Squares of differential operators for a position-dependent mass

(a) On the line, with p = −i d/dx, let H = 2px²p + p² + (1/2)x⁴ − 6x. Enclose E₀, the infimum of ⟨H⟩.
(b) As in (a), with H = 3px²p + p² + (1/2)x⁴ − 6x.
(c) As in (a), with H = 4px²p + p² + (1/2)x⁴ − 6x.

Bounds are rounded outwards (lower ones down, upper ones up). Gaps and percentages come from the rounded numbers as printed.

(a) H is real, so take ψ real. Products are reduced by parts: ∫fψψ′ = −½∫f′ψ².

The squares
  (1/2)‖x²ψ + ψ′ − 2ψ‖² = ⟨(1/2)p² + (1/2)x⁴ − 2x² − x + 2⟩
  2‖xψ′‖² = ⟨2px²p⟩
  (1/2)‖ψ′ + 2xψ − (5/2)ψ‖² = ⟨(1/2)p² + 2x² − 5x + 17/8⟩
add up to ⟨H + 33/8⟩, so E₀ ≥ −33/8 > −4.13.

Mixing xψ′ into the squares does better:
  (1/2)‖x²ψ + (29/15)xψ′ − (1/3)ψ′ − (7/30)ψ‖² = ⟨(841/450)px²p − (29/45)pxp + (1/18)p² + (1/2)x⁴ − (47/15)x² + (1/3)x + 91/360⟩
  (59/450)‖xψ′ + (145/59)ψ′ + (270/59)xψ − (427/118)ψ‖² = ⟨(59/450)px²p + (29/45)pxp + (841/1062)p² + (162/59)x² − (327/59)x + 15223/21240⟩
  (9/59)‖ψ′ + (133/90)xψ − (212/135)ψ‖² = ⟨(9/59)p² + (17689/53100)x² − (28196/39825)x + 36023/238950⟩
  (49/900)‖xψ − (16/21)ψ‖² = ⟨(49/900)x² − (56/675)x + 64/2025⟩
These add up to ⟨H + 311/270⟩, so E₀ ≥ −311/270 > −1.16.

The state e^(−(x − 1)²/2) has ⟨px²p⟩ = 5/4, ⟨p²⟩ = 1/2, ⟨x⁴⟩ = 19/4 and ⟨x⟩ = 1, so E₀ ≤ 5/2 + 1/2 + 19/8 − 6 = −5/8 < −0.62.

So −1.16 ≤ E₀ ≤ −0.62, a gap of 12% of the height above the least value of H's Weyl symbol (4.53). Numerically (uncertified) E₀ ≈ −0.964. On the same scale the lower bounds −4.13 and −1.16 miss it by 70% and 4.3%, and the upper by 7.6%.

(b) The squares
  (1/2)‖x²ψ + ψ′ − 2ψ‖² = ⟨(1/2)p² + (1/2)x⁴ − 2x² − x + 2⟩
  3‖xψ′‖² = ⟨3px²p⟩
  (1/2)‖ψ′ + 2xψ − (5/2)ψ‖² = ⟨(1/2)p² + 2x² − 5x + 17/8⟩
add up to ⟨H + 33/8⟩, so E₀ ≥ −33/8 > −4.13.

Mixing xψ′ into the squares does better:
  (1/2)‖x²ψ + (23/10)xψ′ − (2/5)ψ′ + (3/25)ψ‖² = ⟨(529/200)px²p − (23/25)pxp + (2/25)p² + (1/2)x⁴ − (333/100)x² + (2/5)x − 327/2500⟩
  (71/200)‖xψ′ + (92/71)ψ′ + (200/71)xψ − (638/355)ψ‖² = ⟨(71/200)px²p + (23/25)pxp + (1058/1775)p² + (200/71)x² − (1986/355)x + 86767/177500⟩
  (23/71)‖ψ′ + (287/230)xψ − (85/92)ψ‖² = ⟨(23/71)p² + (82369/163300)x² − (4879/6532)x − 16683/130640⟩
  (1/115)‖xψ − (27/8)ψ‖² = ⟨(1/115)x² − (27/460)x + 729/7360⟩
These add up to ⟨H + 527/1600⟩, so E₀ ≥ −527/1600 > −0.33.

The state e^(−(x − 1)²/2) has ⟨px²p⟩ = 5/4, ⟨p²⟩ = 1/2, ⟨x⁴⟩ = 19/4 and ⟨x⟩ = 1, so E₀ ≤ 15/4 + 1/2 + 19/8 − 6 = 5/8 < 0.63.

So −0.33 ≤ E₀ ≤ 0.63, a gap of 19% of the height above the least value of H's Weyl symbol (4.99). Numerically (uncertified) E₀ ≈ 0.002. On the same scale the lower bounds −4.13 and −0.33 miss it by 83% and 6.7%, and the upper by 13%.

(c) The squares
  (1/2)‖x²ψ + ψ′ − 2ψ‖² = ⟨(1/2)p² + (1/2)x⁴ − 2x² − x + 2⟩
  4‖xψ′‖² = ⟨4px²p⟩
  (1/2)‖ψ′ + 2xψ − (5/2)ψ‖² = ⟨(1/2)p² + 2x² − 5x + 17/8⟩
add up to ⟨H + 33/8⟩, so E₀ ≥ −33/8 > −4.13.

Mixing xψ′ into the squares does better:
  (1/2)‖x²ψ + (13/5)xψ′ − (2/5)ψ′ + (2/5)ψ‖² = ⟨(169/50)px²p − (26/25)pxp + (2/25)p² + (1/2)x⁴ − (7/2)x² + (2/5)x − 11/25⟩
  (31/50)‖xψ′ + (26/31)ψ′ + (65/31)xψ − (36/31)ψ‖² = ⟨(31/50)px²p + (26/25)pxp + (338/775)p² + (169/62)x² − (871/155)x + 361/775⟩
  (15/31)‖ψ′ + (63/50)xψ − (49/75)ψ‖² = ⟨(15/31)p² + (11907/15500)x² − (3087/3875)x − 9373/23250⟩
  (3/500)‖xψ + (4/3)ψ‖² = ⟨(3/500)x² + (2/125)x + 4/375⟩
These add up to ⟨H − 11/30⟩, so E₀ ≥ 11/30 > 0.36.

The state e^(−(x − 1/2)²/2) has ⟨px²p⟩ = 7/8, ⟨p²⟩ = 1/2, ⟨x⁴⟩ = 25/16 and ⟨x⟩ = 1/2, so E₀ ≤ 7/2 + 1/2 + 25/32 − 3 = 57/32 < 1.79.

So 0.36 ≤ E₀ ≤ 1.79, a gap of 27% of the height above the least value of H's Weyl symbol (5.33). Numerically (uncertified) E₀ ≈ 0.842. On the same scale the lower bounds −4.13 and 0.36 miss it by 93% and 9.0%, and the upper by 18%.